A sum of squares for a compass model on an infinite chain of linked triangles

Each site has a spin ½ with Pauli matrices X, Y, Z, and a string is a product of these. H is the sum of h over all shifts of the site numbers by multiples of 3. Enclose the ground-state energy per cell, e₀, for
  (a) h = Y₁Y₂ + Z₁Z₃ + X₂X₃ + X₃X₄
  (b) h = X₁X₂ + X₁X₃ + Z₂Z₃ + Y₃Y₄

Bounds are rounded outwards (lower ones down, upper ones up). Unless stated otherwise, percentages come from the rounded numbers as printed.

(a) Giving each term its own lowest eigenvalue, e₀ ≥ −4. The aim is to write the energy as a constant plus squares A†A, whose means cannot be negative. H is unchanged by shifts. Average the ground state over them, and write ≃ between operators that then have equal means. In A†A, two strings with real coefficients leave a cross term only if they commute, and a relative factor i reverses that. Take
  A₁ = 2 + 5Z₁Z₃ − 2iX₁Y₂Z₃ + 4iZ₁X₂Y₃ − iX₃Z₄Y₅
    A₁†A₁ = 50 + 20Z₁Z₃ + 20Y₁Y₂ + 40X₂X₃ + 10Z₁Y₃Z₄Y₅
  A₂ = 2X₃ + 2X₄ − iZ₁Y₃ + iZ₄Y₅
    A₂†A₂ = 10 + 8X₃X₄ + 4Z₁Z₃ + 4Y₄Y₅ − 2Z₁Y₃Z₄Y₅ ≃ 10 + 8X₃X₄ + 4Z₁Z₃ + 4Y₁Y₂ − 2Z₁Y₃Z₄Y₅
Let W = A₁†A₁ + 5A₂†A₂, and compare it with the energy term by term:
operator | coefficient in W | in 40h
Y₁Y₂ | 20 + 5·4 = 40 | 40
Z₁Z₃ | 20 + 5·4 = 40 | 40
X₂X₃ | 40 | 40
X₃X₄ | 5·8 = 40 | 40
Z₁Y₃Z₄Y₅ | 10 + 5·(−2) = 0 | 0
1 | 50 + 5·10 = 100 | 0
So 40h ≃ W − 100. As ⟨W⟩ ≥ 0, e₀ ≥ −5/2 = −2.5.

For an upper bound, take the state (unnormalized, with Z = 1 on ↑), repeated every three sites:
  5|↑↑↑⟩ + 7|↑↑↓⟩ − 3|↑↓↑⟩ − 4|↑↓↓⟩ − 4|↓↑↑⟩ − 3|↓↑↓⟩ + 7|↓↓↑⟩ + 5|↓↓↓⟩ on sites 1, 2 and 3, with ⟨X₁⟩ = ⟨X₂X₃⟩ = −82/99, ⟨X₃⟩ = 94/99, ⟨Y₁Y₂⟩ = −46/99, ⟨Z₁Z₃⟩ = −31/99
A term's mean is the product of its parts' means in the blocks. This gives ⟨h⟩ = −46/99 − 31/99 − 82/99 + (94/99)·(−82/99) ≤ −2.3925.

Hence −2.5 ≤ e₀ ≤ −2.3925, a gap of 4.5% of the trial energy's depth below the spectrum's mean (at 0). A ring of 12 sites gives −2.398 (uncertified). Of the unrounded lower bound's slack in that ring, in shares rounded to add up, the squares in turn hold 23%, 77%.

(b) Term by term, e₀ ≥ −4. Average as before. Take
  A₁ = 2 + Y₃Y₄ + 2X₄X₅
    A₁² = 9 + 4Y₃Y₄ + 8X₄X₅ ≃ 9 + 4Y₃Y₄ + 8X₁X₂
  A₂ = 2 + 2X₁X₂ − iX₁Y₂Z₃
    A₂†A₂ = 9 + 8X₁X₂ + 4Z₂Z₃
  A₃ = 3Z₂ + 6Z₃ + 4iX₁Y₃ − 3iX₃Y₄
    A₃†A₃ = 70 + 36Z₂Z₃ + 48X₁X₃ + 36Y₃Y₄
Let W = 3A₁² + 3A₂†A₂ + A₃†A₃:
operator | in W | in 48h
X₁X₂ | 3·8 + 3·8 = 48 | 48
X₁X₃ | 48 | 48
Z₂Z₃ | 3·4 + 36 = 48 | 48
Y₃Y₄ | 3·4 + 36 = 48 | 48
1 | 3·9 + 3·9 + 70 = 124 | 0
So 48h ≃ W − 124. Thus e₀ ≥ −31/12 ≥ −2.5834.

For an upper bound, start from the uniform mixture with X₁X₂ = X₁X₃ = −1, repeated every three sites. With c = cos θ and s = sin θ, U = exp(iθG/2) has U†PU = cP + i·sPG if P anticommutes with G. Apply U, with all its repeats, in turn for
  G = X₁Y₂Z₃, c₁ = 15/17, s₁ = 8/17
  G = Y₃Z₄X₅, c₂ = 40/41, s₂ = −9/41
Only products of the fixed strings have nonzero means in the starting state, so ⟨X₁X₂⟩ = −c₁c₂ = −600/697, ⟨X₁X₃⟩ = −c₁c₂² = −24000/28577, ⟨Z₂Z₃⟩ = −s₁c₂² = −12800/28577, ⟨Y₃Y₄⟩ = c₁s₂ = −135/697. This gives ⟨h⟩ = −600/697 − 24000/28577 − 12800/28577 − 135/697 ≤ −2.3422.

Hence −2.5834 ≤ e₀ ≤ −2.3422, a gap of 10% of the trial energy's depth below the spectrum's mean (at 0). A ring of 12 sites gives −2.432. The squares hold 34%, 17%, 49%.